Two-electron density-matrix bounds for the heptatrienyl radical (C₇H₉), (7e, 7o)

The model geometry is planar C2v, with these bond lengths in Å: C1–C2, C6–C7 1.34; C2–C3, C5–C6 1.41; C3–C4, C4–C5 1.38; C1–H1, C7–H9 1.08; C1–H2, C7–H8 1.08; C2–H3, C6–H7 1.08; C3–H4, C5–H6 1.08; C4–H5 1.08. Angles: C5–C4–C3 124°, C2–C3–C4 124°, C1–C2–C3 124°, H4–C3–C4 119°, H3–C2–C3 117°, H1–C1–C2 121°, H2–C1–C2 122°. Dihedrals: C5–C4–C3–C2 180°, C1–C2–C3–C4 180°, H1–C1–C2–C3 0°. H is the Coulomb Hamiltonian of 7 electrons in the 7 natural orbitals of a ²A₂ CASSCF/6-31G solution, with 22 inner orbitals (12 a₁, 10 b₂) kept full. This finite model is defined by its integrals in double precision, and its lower bounds say nothing about the continuum.

Orbitals (C2v labels; main atomic weights):
1 (b₁): π(C–C); C3/C5 2p 38%, C2/C6 2p 27%, C4 2p 23%
2 (a₂): π(C–C); C2/C6 2p 49%, C1/C7 2p 34%
3 (b₁): π(C–C); C1/C7 2p 39%, C4 2p 28%, C2/C6 2p 22%
4 (a₂): nonbonding π; C3/C5 2p 66%, C1/C7 2p 33%
5 (b₁): π*(C–C); C1/C7 2p 38%, C4 2p 27%, C2/C6 2p 23%
6 (a₂): π*(C–C); C2/C6 2p 50%, C1/C7 2p 32%
7 (b₁): π*(C–C); C3/C5 2p 39%, C2/C6 2p 27%, C4 2p 23%

The determinant Φ with occupations |2221000⟩ and unpaired spins up lies at −270.1264 hartree. E is H's lowest doublet eigenvalue, in millihartree (mEh) from there, and −E will be called the correlation energy. How closely does each positivity condition bound E, and what does it forbid?

Energy bounds are rounded outwards (lower ones down, upper ones up). The gaps and percentages that follow come from the printed numbers, and are rounded down where marked ≥.

⟨H⟩ is linear in the one- and two-electron density matrices (the moments), so its minimum under conditions that every state obeys is a lower bound, here certified in interval arithmetic. The minimizing moments are called the optimum. With annihilators a, occupations n = a†a and their total N, ⟨B†B⟩ ≥ 0 for any linear combination B of monomials aa (D), a†a† (Q) or a†a (G). For aaa (T1) or a†aa (T2), the three-electron terms cancel in ⟨B†B + BB†⟩ ≥ 0. With S_z = S = 1/2, the sum rules are ⟨X(N↑ − 4)⟩ = ⟨X(N↓ − 3)⟩ = ⟨XS₊⟩ = 0 for X = 1 or a†a. They fix 6 ↑↑, 12 ↑↓ and 3 ↓↓ electron pairs, and 3, 12 and 6 hole pairs. The 903 distinct moments fill blocks of these sizes.
operators | A₁ | A₂ | B₁ | B₂
D, Q, ΔS_z = 0 | 25 | 0 | 0 | 24
D, Q, ΔS_z = ±1 | 9 | 0 | 0 | 12
G, ΔS_z = 0 | 50 | 0 | 0 | 48
G, ΔS_z = ±1 | 25 | 0 | 0 | 24
T1, ΔS_z = ±1/2 | 0 | 75 | 72 | 0
T1, ΔS_z = ±3/2 | 0 | 19 | 16 | 0
T2, ΔS_z = ±1/2 | 0 | 246 | 244 | 0
T2, ΔS_z = ±3/2 | 0 | 75 | 72 | 0

H couples Φ by V = 69 mEh to a function with occupations |2211100⟩ that lies Δ = 355 above it, so those two alone reach about Δ/2 − √(V² + Δ²/4) = −13. Full CI (392 ²A₂ functions) gives a state Ψ with the leading weights |2221000⟩ 0.804, |2211100⟩ 0.054, |2121010⟩ 0.018, |2201200⟩ 0.016, |2111110⟩ 0.016, |1221001⟩ 0.015 and occupations 1.936, 1.913, 1.844, 1.002, 0.159, 0.085, 0.061. Ψ proves E ≤ −107.7053 and is numerically exact, so a lower bound's gap to that is its own slack. Among cheaper upper bounds, CISD (85 functions) gives −96.8, CISDT (233 functions) gives −103.8 and CISDTQ (353 functions) gives −107.42, with excitations counted by orbital occupations.

In the ladder, Pauli caps each spin orbital at one electron. An eigenvalue is the least value of a condition's mean square over B with coefficients of norm 1, and the last column has those below −10⁻⁵ of the next two conditions, at each optimum.
conditions | E ≥ | gap | gap over −E | seconds | eigenvalues
D | −2347 | 2239.2947 | 2079% | 0.5 | Q −2.5, G −8.8
D+Pauli | −1858 | 1750.2947 | 1625% | 0.4 | Q −1.0, G −4.6
DQ | −638 | 530.2947 | 492% | 0.4 | G −1.9, T1 −0.43
DG | −117.21 | 9.5047 | 8.8% | 0.6 | Q −0.018, T1 −0.023
DQG | −115.31 | 7.6047 | 7.1% | 0.7 | T1 −0.015, T2 −0.022
DQG+T1 | −109.402 | 1.6967 | 1.6% | 1.2 | T2 −0.0027
DQG+T2 | −107.8799 | 0.1746 | 0.16% | 9.4 | T1 −0.00002
DQG+T1+T2 | −107.8784 | 0.1731 | 0.16% | 8.9 | –

D alone lets orbital 2 [π(C–C)] hold 3.35 electrons, and Pauli closes 22% of the D gap.

The D+Pauli optimum violates Q, for example on orbitals 1 [π(C–C)] and 4 [nonbonding π]. For B = a†₁↑a†₄↑, B†B = (1−n₁↑)(1−n₄↑) = 1 − n₁↑ − n₄↑ + n₁↑n₄↑ has the mean 0.001 in Ψ, but −0.858 in that optimum. In all, Q closes 70% of the D+Pauli gap. Imposing this inequality alone gives E ≥ −1834, or 2.0% of the gain from Q. All of Q on these 2 orbitals gives E ≥ −1795, or 5.2% of that gain.

The DQ optimum violates G, for example on orbitals 3 [π(C–C)], 4 [nonbonding π] and 5, 6 [π*(C–C)]. Take B₁ = a†₄↑a₆↑ and B₂ = a†₃↓a₅↓.
rounded mean of | Ψ | DQ
B₁†B₁ = (1−n₄↑)n₆↑ = n₆↑ − n₄↑n₆↑ | 0.019 | 0.117
B₂†B₂ = (1−n₃↓)n₅↓ = n₅↓ − n₃↓n₅↓ | 0.039 | 0.074
B₁†B₂ = a†₆↑a₄↑a†₃↓a₅↓ = −a†₃↓a†₆↑a₅↓a₄↑ | 0.008 | −0.306
In the last column the cross term's size exceeds the Cauchy–Schwarz limit √(0.117×0.074) = 0.093. For B = B₁ + B₂, ⟨B†B⟩ = 0.117 + 0.074 − 2×0.306 = −0.421, against 0.074 in Ψ. In all, G closes 99% of the DQ gap. Imposing this 2×2 block alone gains next to nothing. All of G on these 4 orbitals gains next to nothing.

The DG optimum violates Q, for example on orbitals 1, 2, 3 [π(C–C)] and 5, 6, 7 [π*(C–C)]. Take B₁ = a†₃↑a†₅↑, B₂ = a†₂↑a†₆↑ and B₃ = a†₁↑a†₇↑.
rounded mean of | Ψ | DG
B₁†B₁ = (1−n₃↑)(1−n₅↑) = 1 − n₃↑ − n₅↑ + n₃↑n₅↑ | 0.020 | 0.009
B₂†B₂ = (1−n₂↑)(1−n₆↑) = 1 − n₂↑ − n₆↑ + n₂↑n₆↑ | 0.016 | 0.009
B₃†B₃ = (1−n₁↑)(1−n₇↑) = 1 − n₁↑ − n₇↑ + n₁↑n₇↑ | 0.013 | 0.006
B₁†B₂ = a₅↑a₃↑a†₂↑a†₆↑ = a†₂↑a†₆↑a₅↑a₃↑ | −0.010 | −0.009
B₁†B₃ = a₅↑a₃↑a†₁↑a†₇↑ = a†₁↑a†₇↑a₅↑a₃↑ | 0.006 | 0.009
B₂†B₃ = a₆↑a₂↑a†₁↑a†₇↑ = a†₁↑a†₇↑a₆↑a₂↑ | 0.005 | 0.007
For B = B₁ + B₂ − B₃, the last column gives ⟨B†B⟩ = 0.009 + 0.009 + 0.006 − 2×0.009 − 2×0.009 − 2×0.007 = −0.026, against 0.007 in Ψ. In all, Q closes 20% of the DG gap. Imposing this 3×3 block alone gives E ≥ −117.19, or 1.1% of the gain from Q. All of Q on these 6 orbitals gives E ≥ −116.74, or 25% of that gain.

The DQG optimum violates T1, for example on orbitals 1, 3 [π(C–C)], 4 [nonbonding π] and 5, 6, 7 [π*(C–C)]. Take B₁ = a₆↑a₅↑a₄↑, B₂ = a₇↑a₅↑a₃↑ and B₃ = a₇↑a₅↑a₁↑ (braces are anticommutators).
rounded mean of | Ψ | DQG
{B₁†, B₁} = n₄↑n₅↑n₆↑ + (1−n₄↑)(1−n₅↑)(1−n₆↑) = 1 − n₄↑ − n₅↑ − n₆↑ + n₄↑n₅↑ + n₄↑n₆↑ + n₅↑n₆↑ | 0.0148 | 0.0114
{B₂†, B₂} = n₃↑n₅↑n₇↑ + (1−n₃↑)(1−n₅↑)(1−n₇↑) | 0.0133 | 0.0074
{B₃†, B₃} = n₁↑n₅↑n₇↑ + (1−n₁↑)(1−n₅↑)(1−n₇↑) | 0.0066 | 0.0041
{B₁†, B₂} = [n₅↑ + (1−n₅↑)]a†₄↑a†₆↑a₇↑a₃↑ = a†₄↑a†₆↑a₇↑a₃↑ | −0.0066 | −0.0105
{B₁†, B₃} = [n₅↑ + (1−n₅↑)]a†₄↑a†₆↑a₇↑a₁↑ = a†₄↑a†₆↑a₇↑a₁↑ | −0.0007 | −0.0039
{B₂†, B₃} = [n₅↑n₇↑ − (1−n₅↑)(1−n₇↑)]a†₃↑a₁↑ = −(1 − n₅↑ − n₇↑)a†₃↑a₁↑ | −0.0052 | −0.0037
For B = B₁ + B₂ + B₃, the last column gives ⟨B†B + BB†⟩ = 0.0114 + 0.0074 + 0.0041 − 2×0.0105 − 2×0.0039 − 2×0.0037 = −0.0133, against 0.0097 in Ψ. In all, T1 closes 78% of the DQG gap. Imposing this 3×3 block alone gives E ≥ −115.29, or 0.3% of the gain from T1. All of T1 on these 6 orbitals gives E ≥ −114.20, or 19% of that gain.

T2 closes 98% of the DQG gap. Its eigenvalue −0.022 at that optimum belongs to B = 0.32 a†₇↑a₆↑a₅↑ + 0.26 a†₃↓a₅↑a₂↓ − 0.19 a†₄↓a₅↓a₅↑ + 0.18 a†₆↓a₆↑a₂↓ + 0.17 a†₆↑a₇↑a₅↑ + …

T2 closes 90% of the DQG+T1 gap. Its eigenvalue −0.0027 at that optimum belongs to B = 0.46 a†₅↑a₇↑a₁↓ − 0.35 n₇↑a₃↓ + 0.26 a†₇↑a₅↑a₃↓ − 0.22 n₇↑a₁↓ + 0.21 a†₇↑a₅↑a₁↓ + …

The optima's moments, here and above, are uncertified. In this selection, n with no arrow counts both spins, and S is an orbital's spin.
rounded mean of | Ψ | DQG+T1+T2 | DQG+T1 | DQG | DQ
n₁ | 1.936 | 1.936 | 1.936 | 1.932 | 1.000
n₂ | 1.913 | 1.912 | 1.910 | 1.909 | 1.000
n₃ | 1.844 | 1.844 | 1.840 | 1.834 | 1.000
n₄ | 1.002 | 1.002 | 1.002 | 1.002 | 1.000
n₅ | 0.159 | 0.159 | 0.163 | 0.167 | 1.000
n₆ | 0.085 | 0.086 | 0.088 | 0.090 | 1.000
n₇ | 0.061 | 0.061 | 0.061 | 0.066 | 1.000
a†₅↑a†₅↓a₃↓a₃↑ | −0.127 | −0.128 | −0.131 | −0.128 | −0.123
a†₆↑a†₆↓a₂↓a₂↑ | −0.075 | −0.076 | −0.076 | −0.086 | 0.198
a†₇↑a†₇↓a₁↓a₁↑ | −0.053 | −0.053 | −0.055 | −0.065 | 0.099
S₃·S₄ | −0.028 | −0.028 | −0.027 | −0.031 | −0.149
S₄·S₅ | −0.028 | −0.028 | −0.027 | −0.031 | −0.291

So −107.8784 ≤ E ≤ −107.7053. CISD provably holds at least 96.8/115.31 ≥ 83.9% of the correlation energy by DQG, and 96.8/107.8784 ≥ 89.7% by DQG+T1+T2.